Bazley against Temple for (π⁻, μ⁻, ⁹Be)

With rounded mass ratios and Coulomb forces alone, (π⁻, μ⁻, ⁹Be) has masses 4/3, 1 and 80 and charges −1, −1 and 4. In the 3D continuum (ħ = 1),
H = 3p₁²/8 + p₂²/2 + p₃²/160 + 1/r₁₂ − 4/r₁₃ − 4/r₂₃.
E is the bottom of the spectrum at zero total momentum.

Final and intermediate bounds are rounded outwards (lower ones down, upper ones up), with the masses around a fixed centre rounded up. Gaps come from the printed bounds.

1. Bazley's projection. Since p₃² = (p₁ + p₂)² = p₁²/3 − p₂²/2 + (3/2)((2/3)p₁ + p₂)², the kinetic energy is at least that of masses 1.33 and 1.01 around a fixed centre. Without 1/r₁₂ the ground state is exp(−5.32r₁₃ − 4.04r₂₃), at −10.64 − 8.08 = −18.72, and the next level is 6.06 higher. That alone gives E ≥ −18.72. The bare ground state has ⟨r₁₂⟩ = 3/10.64 + 3/8.08 − (3·5.32² + 7·5.32·4.04 + 3·4.04²)/(2·9.36³) ≤ 0.4799, so by Cauchy–Schwarz 1/r₁₂ is at least 1/0.4799 times its projector. That lifts this one state and leaves the next level where it is.
E ≥ −18.72 + min(1/0.4799, 6.06) ≥ −16.637. It also shows that H's second level is at least −12.66.

2. Unscreened exponents. For ψ = exp(−5.25r₁₃ − 3.95r₂₃),
Hψ/ψ = −18.40696875 + 0.003125/r₁₃ − 0.000625/r₂₃ + 1/r₁₂ − 0.25921875·cos θ, with θ the angle at 3.
1/r₁₃ has mean and standard deviation 5.25, and 1/r₂₃ has 3.95; cos θ has mean 0 and variance 1/3. These are independent. Particle 2's cloud has the potential 1/r − (3.95 + 1/r)e^(−7.9r), and ⟨1/r₁₂²⟩ = ∫k dk/((1 + k²/110.25)(1 + k²/62.41))².
⟨1/r₁₂⟩ = 5.25·3.95·(5.25² + 3·5.25·3.95 + 3.95²)/9.2³ ≈ 2.806343
⟨1/r₁₂²⟩ = 2·20.7375²·43.165/11.96² − 8·20.7375⁴·ln(5.25/3.95)/11.96³ ≈ 13.49470, so Var(1/r₁₂) ≈ 5.6191
⟨1/(r₁₂r₁₃)⟩ = 5.25²·3.95·13.15/9.2² ≈ 16.91476, so their covariance is about 2.1815
⟨1/(r₁₂r₂₃)⟩ = 3.95²·5.25·14.45/9.2² ≈ 13.98446, so their covariance is about 2.8994
⟨cos θ/r₁₂⟩ = 20.7375²/9.2³ ≈ 0.55227
H's mean is −18.40696875 + 0.003125·5.25 − 0.000625·3.95 + 2.806343, between −15.587 and −15.586, so E ≤ −15.586. Its variance, about (0.003125·5.25)² + (0.000625·3.95)² + 0.25921875²/3 + 5.6191 + 0.00625·2.1815 − 0.00125·2.8994 − 0.5184375·0.55227, is at most 5.366.
Temple's inequality, mean − variance/(second level − mean), gives E ≥ −15.587 − 5.366/(15.586 − 12.66) ≥ −17.421.

3. Screened exponents. For ψ = exp(−5r₁₃ − 3.5r₂₃),
Hψ/ψ = −15.7328125 − 0.1875/r₁₃ − 0.45625/r₂₃ + 1/r₁₂ − 0.21875·cos θ.
1/r₁₃ has mean and standard deviation 5, and 1/r₂₃ has 3.5.
⟨1/r₁₂⟩ = 5·3.5·(5² + 3·5·3.5 + 3.5²)/8.5³ ≈ 2.55750
⟨1/r₁₂²⟩ = 2·17.5²·37.25/12.75² − 8·17.5⁴·ln(5/3.5)/12.75³ ≈ 11.2326, so Var(1/r₁₂) ≈ 4.6918
⟨1/(r₁₂r₁₃)⟩ = 5²·3.5·12/8.5² ≈ 14.5329, so their covariance is about 1.7454
⟨1/(r₁₂r₂₃)⟩ = 3.5²·5·13.5/8.5² ≈ 11.4446, so their covariance is about 2.4934
⟨cos θ/r₁₂⟩ = 17.5²/8.5³ ≈ 0.49868
H's mean is −15.7328125 − 0.1875·5 − 0.45625·3.5 + 2.55750, between −15.710 and −15.709, so E ≤ −15.709. Its variance, about (0.1875·5)² + (0.45625·3.5)² + 0.21875²/3 + 4.6918 − 0.375·1.7454 − 0.9125·2.4934 − 0.4375·0.49868, is at most 4.989.
Temple's inequality gives E ≥ −15.710 − 4.989/(15.709 − 12.66) ≥ −17.347.

4. Retuned exponents, aimed at Temple's bound. For ψ = exp(−5.14r₁₃ − 3.7r₂₃),
Hψ/ψ = −17.003035 − 0.08075/r₁₃ − 0.25375/r₂₃ + 1/r₁₂ − 0.237725·cos θ.
1/r₁₃ has mean and standard deviation 5.14, and 1/r₂₃ has 3.7.
⟨1/r₁₂⟩ = 5.14·3.7·(5.14² + 3·5.14·3.7 + 3.7²)/8.84³ ≈ 2.674925
⟨1/r₁₂²⟩ = 2·19.018²·40.1096/12.7296² − 8·19.018⁴·ln(5.14/3.7)/12.7296³ ≈ 12.27649, so Var(1/r₁₂) ≈ 5.1213
⟨1/(r₁₂r₁₃)⟩ = 5.14²·3.7·12.54/8.84² ≈ 15.68632, so their covariance is about 1.9372
⟨1/(r₁₂r₂₃)⟩ = 3.7²·5.14·13.98/8.84² ≈ 12.58836, so their covariance is about 2.6911
⟨cos θ/r₁₂⟩ = 19.018²/8.84³ ≈ 0.52357
H's mean is −17.003035 − 0.08075·5.14 − 0.25375·3.7 + 2.674925, between −15.683 and −15.682, so E ≤ −15.682. Its variance, about (0.08075·5.14)² + (0.25375·3.7)² + 0.237725²/3 + 5.1213 − 0.1615·1.9372 − 0.5075·2.6911 − 0.47545·0.52357, is at most 4.267.
Temple's inequality gives E ≥ −15.683 − 4.267/(15.682 − 12.66) ≥ −17.095.

Result: −16.637 ≤ E ≤ −15.709. Relative to the trial state's total binding, 15.709, the gaps are 19.2% (no repulsion), 5.9% (Bazley), 10.9% (Temple, unscreened exponents), 10.4% (Temple, screened exponents) and 8.8% (Temple, retuned exponents). A large basis gives −15.764 (uncertified), 0.873 above the lower bound and 0.055 below the upper. By Eckart's inequality, the ground state's weight in exp(−5r₁₃ − 3.5r₂₃) is at least (15.709 − 12.66)/(16.637 − 12.66) ≥ 0.76.